Charge transfer with five strictly correlated electrons on 11 sites of a kagome lattice

A finite lattice model has five electrons, at most one per site. Along two unit vectors at 60°, the sites are A (4,0), B (3,1), C (2,2), D (4,2), E (2,3), F (3,3), G (4,3), H (2,4), J (4,4), K (0,5), L (1,5):

     A
    B
   C   D
    E F G
     H   J
  K L

The gate-screened pair energy 120(1/r − 1/√(r² + 9)) is rounded to w = 82, 35, 27, 15, 12, 8, 8, 6, 5, 4 at squared distances r² = 1, 3, 4, 7, 9, 12, 13, 16, 19, 21. For 0 ≤ x ≤ 0.9 the mean occupations are ρ = A 0.1 + x, B 0.3, C 0.4, D 0.3, E 0.9, F 0.6, G 0.3, H 1 − x, J 0.3, K 0.3, L 0.5. A plan is a mixture of configurations (lists of occupied sites) with these means, and V(x) is the least mean repulsion of any plan.

The pair energies are
   B  C  D  E  F  G  H  J  K  L
A 82 27 27 15 15 12  8  6  4  5
B    82 35 35 27 15 15  8  8  8
C       27 82 35 15 27  8 15 15
D          35 82 82 27 27  8 12
E             82 27 82 15 27 35
F                82 82 35 15 27
G                   35 82  8 15
H                      27 35 82
J                          8 15
K                            82

Lower bounds. For a potential u on the sites, let c be the least of repulsion minus summed u over the 462 configurations. Averaging over a plan gives V(x) ≥ c + Σ u_i ρ_i(x), a line of slope u_A − u_H. Each u below is optimal at the stated x, and a configuration that attains c is in brackets.
1. At x = 0, u = (0, 43, 109, 110, 234, 227, 102, 234, 43, 43, 109) has c = 365 − 738 = −373 (AEFHK) and Σuρ = 781.2 − 234x, so V ≥ 408.2 − 234x.
2. At x = 0.9, u = (64, 98, 98, 98, 157, 150, 67, 99, 10, 0, 21) has c = 320 − 479 = −159 (ABEFJ) and Σuρ = 468.3 − 35x, so V ≥ 309.3 − 35x.
3. Lines 1 and 2 cross at x ≈ 0.50, where u = (0, 38, 96, 93, 201, 190, 73, 183, 7, 14, 74) has c = 338 − 561 = −223 (ACEFL) and Σuρ = 620.8 − 183x, so V ≥ 397.8 − 183x.
4. Lines 1 and 3 cross at x ≈ 0.20, where u = (0, 38, 100, 93, 205, 197, 80, 193, 14, 18, 81) has c = 330 − 578 = −248 (ACEGH) and Σuρ = 649.1 − 193x, so V ≥ 401.1 − 193x.
5. Lines 2 and 3 cross at x ≈ 0.60, where u = (0, 39, 92, 89, 166, 158, 68, 118, 2, 9, 36) has c = 338 − 452 = −114 (ACEFL) and Σuρ = 479.1 − 118x, so V ≥ 365.1 − 118x.
6. Lines 1 and 4 cross at x ≈ 0.17, where u = (0, 41, 103, 110, 230, 223, 98, 219, 32, 30, 98) has c = 367 − 704 = −337 (AEFHJ) and Σuρ = 743.3 − 219x, so V ≥ 406.3 − 219x.
7. Lines 3 and 4 cross at x = 0.33, where u = (0, 37, 96, 92, 200, 191, 76, 188, 11, 16, 78) has c = 330 − 560 = −230 (ACEGH) and Σuρ = 629.6 − 188x, so V ≥ 399.6 − 188x.
8. Lines 3 and 5 cross at x ≈ 0.50, where u = (0, 38, 93, 90, 169, 161, 70, 122, 4, 11, 39) has c = 338 − 462 = −124 (ACEFL) and Σuρ = 491.3 − 122x, so V ≥ 367.3 − 122x.
9. Lines 2 and 5 cross at x ≈ 0.67, where u = (44, 82, 86, 86, 154, 149, 62, 109, 0, 0, 27) has c = 331 − 456 = −125 (ABEFL) and Σuρ = 458.3 − 65x, so V ≥ 333.3 − 65x.
10. Lines 1 and 6 cross at x ≈ 0.13, where u = (0, 41, 107, 110, 229.5, 227, 106.5, 227, 40.5, 38.5, 102) has c = 367 − 724 = −357 (AEFHJ) and Σuρ = 764.5 − 227x, so V ≥ 407.5 − 227x.
11. Lines 3 and 7 cross at x = 0.36, where u = (0, 37, 96, 92, 200, 189, 74, 184, 9, 16, 76) has c = 330 − 554 = −224 (ACEGH) and Σuρ = 622.2 − 184x, so V ≥ 398.2 − 184x.
12. Lines 2 and 9 cross at x = 0.8, where u = (57, 94, 98, 98, 161, 158, 71, 107, 10, 0, 25) has c = 331 − 495 = −164 (ABEFL) and Σuρ = 486 − 50x, so V ≥ 322 − 50x.
13. Lines 9 and 12 cross at x ≈ 0.75, where u = (49, 87, 91, 91, 154, 152, 65, 107, 3, 0, 25) has c = 331 − 467 = −136 (ABEFL) and Σuρ = 464.4 − 58x, so V ≥ 328.4 − 58x.
14. Lines 2 and 12 cross at x ≈ 0.85, where u = (58, 95, 98, 98, 160, 156, 70, 105, 10, 0, 24) has c = 331 − 493 = −162 (ABEFL) and Σuρ = 481.5 − 47x, so V ≥ 319.5 − 47x.

Upper bounds. At both ends, and wherever the highest line changes, a plan attains it:
x = 0: 0.3 CEGHL + 0.2 BEFHJ + 0.1 AEFHK + 0.1 BEFHK + 0.1 CDFHL + 0.1 DEFHK + 0.1 DEHJL costs 0.3·415 + 0.2·408 + 0.1·365 + 0.1·408 + 0.1·416 + 0.1·475 + 0.1·357 = 408.2.
Lines 1 and 10, x = 0.7/7 = 0.1: 0.2 AEFHK + 0.2 BEGHL + 0.1 BEFHJ + 0.1 CDEHJ + 0.1 CDFHL + 0.1 CEFJL + 0.1 CEGHL + 0.1 DEFHK costs 0.2·365 + 0.2·349 + 0.1·408 + 0.1·357 + 0.1·416 + 0.1·349 + 0.1·415 + 0.1·475 = 384.8.
Lines 10 and 6, x = 1.2/8 = 0.15: 0.25 AEFHK + 0.25 BEGHL + 0.15 CDEHJ + 0.1 CDFHL + 0.1 CEFJL + 0.05 BEFHJ + 0.05 CEFGL + 0.05 DEFHK costs 0.25·365 + 0.25·349 + 0.15·357 + 0.1·416 + 0.1·349 + 0.05·408 + 0.05·415 + 0.05·475 = 373.45.
Lines 6 and 4, x = 5.2/26 = 0.2: 0.3 AEFHK + 0.2 BEGHL + 0.2 CDEHJ + 0.1 BEFJL + 0.1 CDFHL + 0.1 CEFGL costs 0.3·365 + 0.2·349 + 0.2·357 + 0.1·287 + 0.1·416 + 0.1·415 = 362.5.
Lines 4 and 7, x = 1.5/5 = 0.3: 0.2 AEFHK + 0.2 BEFJL + 0.1 ACEGH + 0.1 AEFGL + 0.1 BEGHL + 0.1 CDEHJ + 0.1 CDEHL + 0.1 CDFHK costs 0.2·365 + 0.2·287 + 0.1·330 + 0.1·315 + 0.1·349 + 0.1·357 + 0.1·424 + 0.1·353 = 343.2.
Lines 7 and 11, x = 1.4/4 = 0.35: 0.25 BEFJL + 0.15 ACEGH + 0.15 AEFHK + 0.1 AEFGL + 0.1 CDEHL + 0.1 CDFHK + 0.05 ADEHL + 0.05 BEGHK + 0.05 CDEHJ costs 0.25·287 + 0.15·330 + 0.15·365 + 0.1·315 + 0.1·424 + 0.1·353 + 0.05·328 + 0.05·287 + 0.05·357 = 333.8.
Lines 11 and 3, x = 0.4: 0.3 BEFJL + 0.2 ACEGH + 0.1 ADEHK + 0.1 AEFGL + 0.1 AEFHK + 0.1 CDEHL + 0.1 CDFHK costs 0.3·287 + 0.2·330 + 0.1·268 + 0.1·315 + 0.1·365 + 0.1·424 + 0.1·353 = 324.6.
Lines 3 and 8, x = 30.5/61 = 0.5: 0.3 BEFJL + 0.2 ACEGH + 0.2 ADEHK + 0.1 ACEFL + 0.1 AEFGL + 0.1 CDFHK costs 0.3·287 + 0.2·330 + 0.2·268 + 0.1·338 + 0.1·315 + 0.1·353 = 306.3.
Lines 8 and 5, x = 2.2/4 = 0.55: 0.25 BEFJL + 0.2 ACEGH + 0.15 ADEHK + 0.1 ACFHK + 0.1 ADEFL + 0.05 ACEFL + 0.05 AEFGK + 0.05 BEFGL + 0.05 CDEJL costs 0.25·287 + 0.2·330 + 0.15·268 + 0.1·263 + 0.1·335 + 0.05·338 + 0.05·287 + 0.05·353 + 0.05·271 = 300.2.
Lines 5 and 9, x = 31.8/53 = 0.6: 0.2 ACEGH + 0.2 ADEFL + 0.2 BEFJL + 0.1 ACEGL + 0.1 ACFHK + 0.1 ADEHK + 0.1 BEFJK costs 0.2·330 + 0.2·335 + 0.2·287 + 0.1·248 + 0.1·263 + 0.1·268 + 0.1·260 = 294.3.
Lines 9 and 13, x = 4.9/7 = 0.7: 0.2 ACEGL + 0.2 ADEFL + 0.1 ABEFL + 0.1 ACEGH + 0.1 ACFHK + 0.1 AEFJK + 0.1 BDEHJ + 0.1 BEFJK costs 0.2·248 + 0.2·335 + 0.1·331 + 0.1·330 + 0.1·263 + 0.1·222 + 0.1·306 + 0.1·260 = 287.8.
Lines 13 and 12, x = 6.4/8 = 0.8: 0.2 ABEFL + 0.2 ACEGL + 0.2 AEFJK + 0.1 ACDFL + 0.1 ACEGH + 0.1 ADEFK + 0.1 BDEHJ costs 0.2·331 + 0.2·248 + 0.2·222 + 0.1·272 + 0.1·330 + 0.1·310 + 0.1·306 = 282.
Lines 12 and 14, x = 2.5/3 = 5/6: 7/30 ACEGL + 0.2 AEFJK + 1/6 ABEFL + 0.1 ACDFL + 0.1 ADEFK + 1/15 ABEGH + 1/15 BDEHJ + 1/30 ACDEH + 1/30 ACEFJ costs (7/30)·248 + 0.2·222 + (1/6)·331 + 0.1·272 + 0.1·310 + (1/15)·326 + (1/15)·306 + (1/30)·357 + (1/30)·320 = 841/3.
Lines 14 and 2, x = 10.2/12 = 0.85: 0.2 ACEGL + 0.2 AEFJK + 0.15 ABEFL + 0.1 ABEGH + 0.1 ACDFL + 0.1 ADEFK + 0.05 ACDEH + 0.05 ACEFJ + 0.05 BDEJL costs 0.2·248 + 0.2·222 + 0.15·331 + 0.1·326 + 0.1·272 + 0.1·310 + 0.05·357 + 0.05·320 + 0.05·225 = 279.55.
x = 0.9: 0.3 ACEGL + 0.1 ABEFJ + 0.1 ABEFK + 0.1 ABEFL + 0.1 ACDFL + 0.1 ADEFK + 0.1 ADEHJ + 0.1 AEFJK costs 0.3·248 + 0.1·320 + 0.1·310 + 0.1·331 + 0.1·272 + 0.1·310 + 0.1·269 + 0.1·222 = 277.8.
Mixing neighbouring plans attains it in between, so V is exact throughout. Its greatest sag below its end-to-end chord is 29.46, and relative to that the largest gap was 51% with 2 lines, 21% with 3 or 4, 13% with 5 to 8, 2.4% with 9 to 11, 1.3% with 12 and 0.14% with 13.

At a kink two potentials are optimal, so their difference stops a combination of counts n from fluctuating:
x | slope | in every optimal plan
0.1 | −234 → −227 | 9n(G) − 4n(BC) − 5n(J) − 9n(EK) − 14n(HL) = −32, and also n(HJKL) = 2
0.15 | −227 → −219 | 18n(E) + 17n(ABD) + 9n(CFL) + n(H) = 45
0.2 | −219 → −193 | 26n(A) + 23n(BC) + 14n(K) + 9n(DL) + 8n(GJ) + n(E) = 41, and also n(ABC) = 1
0.3 | −193 → −188 | 5n(A) + 4n(BD) + 3n(K) + 2n(JL) + n(CG) − n(F) = 7, and also n(ABD) = 1
0.35 | −188 → −184 | 2n(H) + n(FGJL) = 3
0.4 | −184 → −183 | 3n(JKL) + 2n(GH) + n(AC) = 6, and also n(ACJKL) = 2
0.5 | −183 → −122 | 3n(AB) − 26n(F) − 29n(E) − 32n(L) − 58n(H) = −84, and also n(HL) = 1
0.55 | −122 → −118 | 4n(B) + 3n(A) + 2n(CD) + n(GJK) − n(H) = 5
0.6 | −118 → −65 | 53n(A) + 52n(B) + 7n(J) + 6n(D) + 3n(CG) − 3n(E) = 56, and also n(AB) = 1
0.7 | −65 → −58 | 7n(HL) + 5n(EK) + 2n(FGJ) = 14, and also n(EHKL) = 2
0.8 | −58 → −50 | n(A) − n(FG) − 7n(HKL) = −7, and also n(HKL) = 1
5/6 | −50 → −47 | n(AB) − n(EGL) − 2n(FH) = −2
0.85 | −47 → −35 | 2n(A) + n(B) − n(EGL) − 2n(FH) = −1
For any bias b between −183 and −122, V(x) − bx is least at x = 0.5.